Keeping one direction of a positive remainder for a quadratic-plus-quartic potential on the line

(a) A particle on the line has H = −d²/dx² + V with V = x⁴ + 2x² (ħ²/2m = 1). E₀ is its lowest energy. Compare V with a solvable potential, then improve that bound by the Cauchy–Schwarz inequality.
(b) As in (a), with V = 4x⁴ + 2x².

Bounds are rounded outwards (lower ones down, upper ones up). Percentages come from the rounded numbers as printed.

(a) The ground state has no node, so work among even states. By symmetry all formulas are written for x > 0.

With the harmonic potential V₀ = 4x², H₀ has levels eₙ = 2(4n + 1). It has φ = e^(−x²) at energy e₀ = 2 and a gap Δ = 8 above it. The remainder P = V − V₀ + 1 is nonnegative,
  V − V₀ + 1 = x⁴ − 2x² + 1 = (x² − 1)² ≥ 0
and dropping it gives E₀ ≥ 2 − 1 = 1.

Keep instead P ≥ |Pφ⟩⟨Pφ|/⟨P⟩ and H₀ ≥ e₀ + Δ(1 − |φ⟩⟨φ|). Their sum exceeds e₀ by at least the lower eigenvalue δ of a 2 × 2 matrix on the span of φ and Pφ, with trace Δ + ⟨P²⟩/⟨P⟩ and determinant Δ⟨P⟩. Averaging over the normalized φ², ⟨xⁿ⁺²⟩/⟨xⁿ⟩ = (n + 1)/4, so ⟨x²⟩ = 1/4, ⟨x⁴⟩ = 3/16, ⟨x⁶⟩ = 15/64 and ⟨x⁸⟩ = 105/256. Then
  ⟨P⟩ = ⟨x⁴ − 2x² + 1⟩ = 3/16 − 1/2 + 1 = 11/16
  ⟨P²⟩ = ⟨x⁸ − 4x⁶ + 6x⁴ − 4x² + 1⟩ = 105/256 − 15/16 + 9/8 − 1 + 1 = 153/256
  trace = 8 + (153/256)/(11/16) = 1561/176 and determinant = 11/2
so E₀ ≥ 1 + δ = 1 + 1561/352 − √((1561/352)² − 11/2) > 1.67085. From above, φ itself gives E₀ ≤ 1 + 11/16 = 27/16 = 1.6875.

Take ψ = (1 + x²/2)φ with φ = e^(−21x²/16), so that ψ′/φ = −21x³/16 − 13x/8. Averaging over the normalized φ², ⟨xⁿ⁺²⟩/⟨xⁿ⟩ = 4(n + 1)/21, so ⟨x²⟩ = 4/21, ⟨x⁴⟩ = 16/147, ⟨x⁶⟩ = 320/3087 and ⟨x⁸⟩ = 1280/9261. Then
  norm = ⟨x⁴/4 + x² + 1⟩ = 4/147 + 4/21 + 1 = 179/147
  kinetic = ⟨441x⁶/256 + 273x⁴/64 + 169x²/64⟩ = 5/28 + 13/28 + 169/336 = 55/48
  potential = ⟨x⁸/4 + 3x⁶/2 + 3x⁴ + 2x²⟩ = 320/9261 + 160/1029 + 16/49 + 8/21 = 8312/9261
and E₀ ≤ (55/48 + 8312/9261)/(179/147) < 1.67807.

So 1.67085 ≤ E₀ ≤ 1.67807, a gap of 0.43% of the zero-point energy. Numerically (uncertified) E₀ ≈ 1.677826. On the same scale the lower bounds 1.00000 and 1.67085 miss it by 40% and 0.42%, and the upper bounds 1.68750 and 1.67807 by 0.58% and 0.015%. The projection recovers 99% of what dropping P lost.

(b) With the harmonic potential V₀ = 9x², H₀ has levels eₙ = 3(4n + 1). It has φ = e^(−3x²/2) at energy e₀ = 3 and a gap Δ = 12 above it. The remainder P = V − V₀ + 49/16 is nonnegative,
  V − V₀ + 49/16 = 4x⁴ − 7x² + 49/16 = 4(x² − 7/8)² ≥ 0
and dropping it gives E₀ ≥ 3 − 49/16 = −1/16.

Averaging over the normalized φ², ⟨xⁿ⁺²⟩/⟨xⁿ⟩ = (n + 1)/6, so ⟨x²⟩ = 1/6, ⟨x⁴⟩ = 1/12, ⟨x⁶⟩ = 5/72 and ⟨x⁸⟩ = 35/432. Then
  ⟨P⟩ = ⟨4x⁴ − 7x² + 49/16⟩ = 1/3 − 7/6 + 49/16 = 107/48
  ⟨P²⟩ = ⟨16x⁸ − 56x⁶ + 147x⁴/2 − 343x²/8 + 2401/256⟩ = 35/27 − 35/9 + 49/8 − 343/48 + 2401/256 = 39851/6912
  trace = 12 + (39851/6912)/(107/48) = 224747/15408 and determinant = 107/4
so E₀ ≥ −1/16 + δ = −1/16 + 224747/30816 − √((224747/30816)² − 107/4) > 2.088. From above, φ itself gives E₀ ≤ −1/16 + 107/48 = 13/6 < 2.167.

Take ψ = (1 + x²/2)φ with φ = e^(−7x²/4), so that ψ′/φ = −7x³/4 − 5x/2. Averaging over the normalized φ², ⟨xⁿ⁺²⟩/⟨xⁿ⟩ = (n + 1)/7, so ⟨x²⟩ = 1/7, ⟨x⁴⟩ = 3/49, ⟨x⁶⟩ = 15/343 and ⟨x⁸⟩ = 15/343. Then
  norm = ⟨x⁴/4 + x² + 1⟩ = 3/196 + 1/7 + 1 = 227/196
  kinetic = ⟨49x⁶/16 + 35x⁴/4 + 25x²/4⟩ = 15/112 + 15/28 + 25/28 = 25/16
  potential = ⟨x⁸ + 9x⁶/2 + 6x⁴ + 2x²⟩ = 15/343 + 135/686 + 18/49 + 2/7 = 613/686
and E₀ ≤ (25/16 + 613/686)/(227/196) = 13479/6356 < 2.121.

So 2.088 ≤ E₀ ≤ 2.121, a gap of 1.6% of the zero-point energy. Numerically (uncertified) E₀ ≈ 2.1085. On the same scale the lower bounds −0.063 and 2.088 miss it by 103% and 0.97%, and the upper bounds 2.167 and 2.121 by 2.8% and 0.59%. The projection recovers 99.1% of what dropping P lost.